Certified bond orders and charges of tetrathiafulvalene in the Hubbard model

The molecule is C₆H₄S₄, with the SMILES C1=CSC(=C2SC=CS2)S1. Its 10 heavy atoms, numbered in that order, have one π orbital each, and the 11 bonds are 1–2–…–9, 1–10, 4–10 and 5–9. The Hamiltonian is H = −t Σ hᵢⱼ + Σ εᵢnᵢ + U Σ nᵢ↑nᵢ↓, where hᵢⱼ = Σσ (c†ᵢσ cⱼσ + h.c.) hops along a bond. Here t = 1 and U = 1.5, so energies are in units of t. The site energy εᵢ is −1.75 on sulfurs 3, 6, 9 and 10, and 0 elsewhere.

Consider the lowest state of this finite lattice model with 14 π electrons and total spin S = Sᶻ = 0, or the equal mixture if there are several. We bound its expectation values of 11 local operators X, such as h₁₂, n₃, n₁↑n₁↓ and S₁·S₂. A bond's order is ⟨hᵢⱼ⟩/2.

Bounds are rounded outwards (lower ones down, upper ones up). Ratios and percentages come from the printed numbers.

The Hückel levels are −3.147, −2.822, −2.075 (twice), −1, −0.587, 0.397, 1.325 (twice) and 1.659, so 14 free electrons close a shell below a gap of 0.928. A Lanczos vector of spin 0 over 14,400 determinants shows that the lowest singlet has ⟨H⟩ ≤ −15.1532, against −14.8733 for the best determinant found, a correlation energy of 0.2799. So that singlet's ⟨X⟩ lies between the least and greatest values over all moments that obey its ceiling on ⟨H⟩, make ⟨A†B⟩ a positive semidefinite matrix, and have ⟨A†Z⟩ = 0 for Z = Σnᵢ − 14 and the total Sᶻ and S⁺. They are also invariant under spin rotations and the eight permutations of the atoms that preserve H. A and B run over 1, cᵢσ, nᵢ, nᵢ↑nᵢ↓, cᵢ↑cᵢ↓ and the spins Sᵢ and the families below, together with adjoints, spin-rotated images and i ↔ j.

level | added | moments | ⟨H⟩ ≥ | room under the ceiling | room/correlation energy | seconds for all X
1 | nᵢ↓cᵢ↑ on the 10 atoms | 116 | −15.3720 | 0.2188 | 78% | 2.8
2 | Sᶻᵢcⱼ↑ + S⁻ᵢcⱼ↓ on the 11 bonds; Sᶻᵢcₖ↑ + S⁻ᵢcₖ↓ on the 14 pairs i, k two bonds apart | 445 | −15.1698 | 0.0166 | 5.9% | 16
3 | nᵢcⱼ↑ on the 11 bonds; c†ᵢσ cⱼσ′ and cᵢσ cⱼσ′ on the 11 bonds; c†ⱼ↓cᵢ↑cᵢ↓ on the 11 bonds | 1056 | −15.1572 | 0.0040 | 1.4% | 98
4 | stationarity conditions, ⟨[H, A†B]⟩ = 0, true of any eigenstate, for A and B of the form cᵢ↑ or nᵢ↓cᵢ↑ | 1056 | −15.1569 | 0.0037 | 1.3% | 100

Each end of each interval on ⟨X⟩ has its own verified certificate.

X | free electrons | level 1 | level 2 | level 3 | level 4 | symmetry-averaged trial state
h₁₂ | 1.784 | [1.16, 1.80] | [1.566, 1.707] | [1.6120, 1.6789] | [1.6402, 1.6542] | 1.6511
h₁,₁₀ | 0.654 | [0.48, 0.93] | [0.657, 0.777] | [0.6861, 0.7442] | [0.7123, 0.7173] | 0.7141
h₃₄ | 0.528 | [0.43, 0.87] | [0.519, 0.598] | [0.5386, 0.5761] | [0.5548, 0.5613] | 0.5560
h₄₅ | 1.602 | [0.77, 1.72] | [1.37, 1.58] | [1.4366, 1.5336] | [1.4756, 1.4946] | 1.4900
h₁₂ − h₃₄ | 1.256 | [0.38, 1.27] | [0.994, 1.159] | [1.0490, 1.1265] | [1.0797, 1.0987] | 1.0951
n₁ | 1.083 | [1.04, 1.29] | [1.087, 1.139] | [1.0991, 1.1234] | [1.1094, 1.1126] | 1.1102
n₃ | 1.817 | [1.62, 1.86] | [1.746, 1.806] | [1.7635, 1.7923] | [1.7769, 1.7797] | 1.7789
n₁↑n₁↓ | 0.293 | [0.155, 0.336] | [0.221, 0.270] | [0.2345, 0.2582] | [0.2452, 0.2479] | 0.2465
n₃↑n₃↓ | 0.826 | [0.63, 0.86] | [0.754, 0.811] | [0.7714, 0.7987] | [0.7839, 0.7874] | 0.7863
S₁·S₂ | −0.298 | [−0.59, 0.59] | [−0.409, −0.336] | [−0.3887, −0.3544] | [−0.3737, −0.3683] | −0.3718
S₃·S₄ | −0.026 | [−0.38, 0.38] | [−0.039, −0.012] | [−0.0298, −0.0191] | [−0.0277, −0.0209] | −0.0244

Level 1 proves that bond 1–2 has a higher order than 3–4 and that atom 1 has a negative π charge. Level 2 proves that the interaction lowers ⟨n₁↑n₁↓⟩ and that the interaction lowers ⟨S₁·S₂⟩. Subtracting level 4's intervals of h₁₂ and h₃₄ would give [1.0789, 1.0994], 1.08 times as wide as bounding the difference itself. Stationarity narrows the intervals by 36% for S₃·S₄ up to 91% for h₁,₁₀.

A worse trial state raises the ceiling. At level 3 the interval for h₃₄ then grows like this:

ceiling raised by | room | interval | width/√room
0 | 0.0040 | [0.5386, 0.5761] | 0.59
0.004 | 0.0080 | [0.5303, 0.5834] | 0.59
0.01 | 0.0140 | [0.5209, 0.5914] | 0.60
0.06 | 0.0640 | [0.4740, 0.6276] | 0.61

From the first row to the third, the width goes as the room to the power 0.50, near the ½ expected if the least energy at fixed ⟨X⟩ is quadratic in ⟨X⟩.